Sum-rule bounds on the π polarizability of pyrylium

Pyrylium, C₅H₅O⁺, is the planar ring O–CH–CH–CH–CH–CH, numbered 1 to 6 in that order. The ring atoms lie on a circle in the yz plane, with z pointing from its centre to O1 and numbers increasing from +z towards +y, and outside bonds are radial. Its bonds, and their symmetric copies, are O1–C2 = 1.32, C2–C3 = 1.38, C3–C4 = 1.40 and C–H = 1.09 Å. Ĥ is the Coulomb Hamiltonian of 6 π electrons (36 more are frozen) in 6 orbitals: π₁² π₂² π₃² of Hartree–Fock (RHF) in cc-pVDZ, and the 3 virtual π combinations closest to the STO-3G space. Its rounded integrals define a finite-basis problem, not the continuum one. Energies are in Eh, with totals counted from E(RHF) = −266.866 Eh. The Fock levels are π₁ −0.881 (66% on O1), π₂ −0.646 (35% on C4), π₃ −0.579 (26% each on C2 and C6), π₄ −0.086 (37% on C4), π₅ 0.007 (26% each on C3 and C5) and π₆ 0.197 (27% on C4). Percentages are uncertified weights of orbitals on atoms and, below, of vectors in excitations i → a of the RHF determinant (only the largest are listed).

ψ is the lowest of 95 ¹A₁ states (in C₂v). An excited state n, at ω above it, has strength s = |⟨n|Z|ψ⟩|², where Z sums the electrons' coordinates. Bound α_zz = 2Σs/ω, and likewise α_yy, in atomic units, from the sums m_k = Σsωᵏ, which are expectation values in ψ, and a sharp floor under ω. Bounds are rounded outwards. Widths are taken from the printed bounds; other table entries, intermediate steps and diagnostics use unrounded values.

Z takes ψ into 94 excited ¹A₁ states, as 46% π₂ → π₄ and 43% π₃ → π₅. The lowest (61% π₂ → π₄) has ω ≥ Δ = 0.300. Both ψ and Δ come from an untimed diagonalization, and are then verified. The sums are m₀ = 4.55814, m₁ = 1.85285, m₂ = 0.793263 and m₃ = 0.365808. Putting every ω at Δ gives Unsöld's α_zz ≤ 2m₀/Δ = 9.1163/0.300 ≈ 30.4. The mean is a₁ = m₁/m₀ = 0.40649, so by convexity α_zz ≥ 9.1163/0.40649 ≈ 22.4. With the variance b₁² = m₂/m₀ − a₁² ≈ 0.00880, the worst case is a 2×2 matrix with elements a₁, b₁ and a* that has one level at Δ. That needs a* = 0.300 + 0.00880/(0.40649 − 0.300) ≈ 0.3826, so α_zz ≤ 9.1163/(0.40649 − 0.00880/0.3826) ≈ 23.8. From m₃ the true element is a₂ ≈ 0.6749, and 9.1163/(0.40649 − 0.00880/0.6749) > 23.16 is a lower bound again. In general the sums through m_2k fix k Lanczos steps, and α_zz = 2m₀/(a₁ − b₁²/(a₂ − b₂²/…)). As the derivatives of 1/ω alternate in sign, this is too low when cut off after a_k (Gauss), and too high when closed by the a* that puts a pole at Δ (Radau):
k | a_k | b_k | a* | α_zz ≥ | ≤ | width/middle
1 | 0.4065 | 0.09378 | 0.3826 | 22.4 | 23.8 | 6.1%
2 | 0.6749 | 0.2575 | 0.5269 | 23.16 | 23.35 | 0.82%
3 | 1.017 | 0.3972 | 0.6222 | 23.251 | 23.284 | 0.14%
4 | 1.088 | 0.5598 | 0.9730 | 23.2675 | 23.2760 | 0.037%
5 | 1.372 | 0.6543 | 1.374 | 23.2726 | 23.2750 | 0.010%

The 5 steps take 0.1 ms. At k = 2, Gauss puts the rounded strengths 4.147 at 0.377 and 0.411 at 0.704, and Radau 1.154 at 0.300, 3.291 at 0.427 and 0.114 at 0.881. The uncertified spectrum's main lines are 0.497 at 0.300 (61% π₂ → π₄), 3.32 at 0.383 (46% π₃ → π₅) and 0.419 at 0.574 (29% π₃² → π₄²). Radau's pole at Δ gives 33% of its bound, and the real level 14% of α_zz. The upper side has 41% of the unrounded slack. The oscillator strengths sum to 2m₁ = 3.71, against 6 active electrons.

Y takes ψ into 80 excited ¹B₂ states, as 59% π₃ → π₄, 25% π₂ → π₅ and 5.2% π₁ → π₅. The lowest (72% π₃ → π₄) has ω ≥ Δ = 0.241. Here m₀ = 4.045, so α_yy ≤ 8.089/0.241 ≈ 33.6, and then:
k | a_k | b_k | a* | α_yy ≥ | ≤ | width/middle
1 | 0.3850 | 0.1264 | 0.3520 | 21.0 | 23.9 | 13%
2 | 0.5785 | 0.3430 | 0.7603 | 22.63 | 23.30 | 2.9%
3 | 1.054 | 0.3914 | 0.7620 | 23.05 | 23.20 | 0.65%
4 | 1.150 | 0.5829 | 1.117 | 23.140 | 23.178 | 0.16%

By each table's last row, the difference α_zz − α_yy lies in [0.0946, 0.1350], and its sign is settled at k = 3. At a frequency ν < 0.300, 2/ω becomes 1/(ω − ν) + 1/(ω + ν). At k = 5, the ν² coefficient of α_zz lies in [163.63, 164.04], and α_zz(ν) in:
ν | k = 1 | k = 2 | k = 5
0.09 | [23.5, 25.5] | [24.51, 24.83] | [24.6845, 24.6916]
0.18 | [27.8, 32.9] | [29.7, 31.1] | [30.318, 30.393]
0.27 | [40.1, 85.0] | [46.5, 66.4] | [51.3, 55.7]